Quantum Max Cut on a graph with 6 vertices and 7 edges, with weights

On 6 qubits, hᵢⱼ = (1 − SWAPᵢⱼ)/2 projects on a singlet. Bound the top eigenvalue λ of Σ w hᵢⱼ over the 7 edges:
w = 3 on 1–2, 3–4, 5–6
w = 1 on 2–3, 2–4, 3–5, 4–5

Bounds are rounded outwards (lower ones down, upper ones up). Percentages come from the printed bounds.

Any state's score bounds λ from below. A maximum cut, {1,4,6} | {2,3,5}, misses 2–3, 3–5, and scores 11/2 as a product state. Singlets on the matching 1–2, 3–4, 5–6 leave 1/4 on the other edges, and score 9 + 4/4 = 10.

From above, a star of d edges has Σh ≤ (d+1)/2, so the positive parts of 2⟨h⟩ − 1 form a fractional matching. Its dual, yᵢ + yⱼ ≥ w with y = 3 on {2,4,5} (0 elsewhere), gives λ ≤ (13 + 9)/2 = 11.

Squares of Hermitian operators are nonnegative, and expand by h² = h and {hᵢⱼ, hᵢₖ} = (hᵢⱼ + hᵢₖ − hⱼₖ)/2. Images are under the 4 symmetries generated by (3 4) and (1 6)(2 5).
  (3 − 2(h₂₃ + h₂₄ + h₃₄))² = 9 − 6(h₂₃ + h₂₄ + h₃₄), weight 1, 2 images
The weighted sum is ≥ 0, with constant 2×9 = 18. Each coefficient of −h should reach 6w:
  1–2, 5–6: 0, short by 18 each
  2–3, 2–4, 3–5, 4–5: 6
  3–4: 2×6 = 12, short by 6
Since h ≤ 1, λ ≤ (18 + 42)/6 = 10.

The matching state attains this, so λ = 10 exactly, and the stars are 10% off. At level k of a hierarchy, a semidefinite program finds the best sum of squares of degree-k polynomials in Paulis or swaps:
  Pauli level 1 (7 moments): λ ≤ 10.5001, 5.0% off
  swap level 1 (24 moments): λ ≤ 10.00001, <0.001% off

Total spin 3 scores 0. For each lower total spin S, the top eigenvalue, and its bound from swap level 1 with ⟨hS²⟩ = S(S+1)⟨h⟩ imposed:
  S = 2, irrep [5,1], dimension 6 − 1 = 5: 4; bound 4.105
  S = 1, irrep [4,2], dimension 15 − 6 = 9: x/2 ≈ 7.366, where x⁴ − 30x³ + 290x² − 1032x + 1080 = 0; bound 7.888
  S = 0, irrep [3,3], dimension 20 − 15 = 5: 10; bound 10.001
Only S = 0 has a bound reaching λ.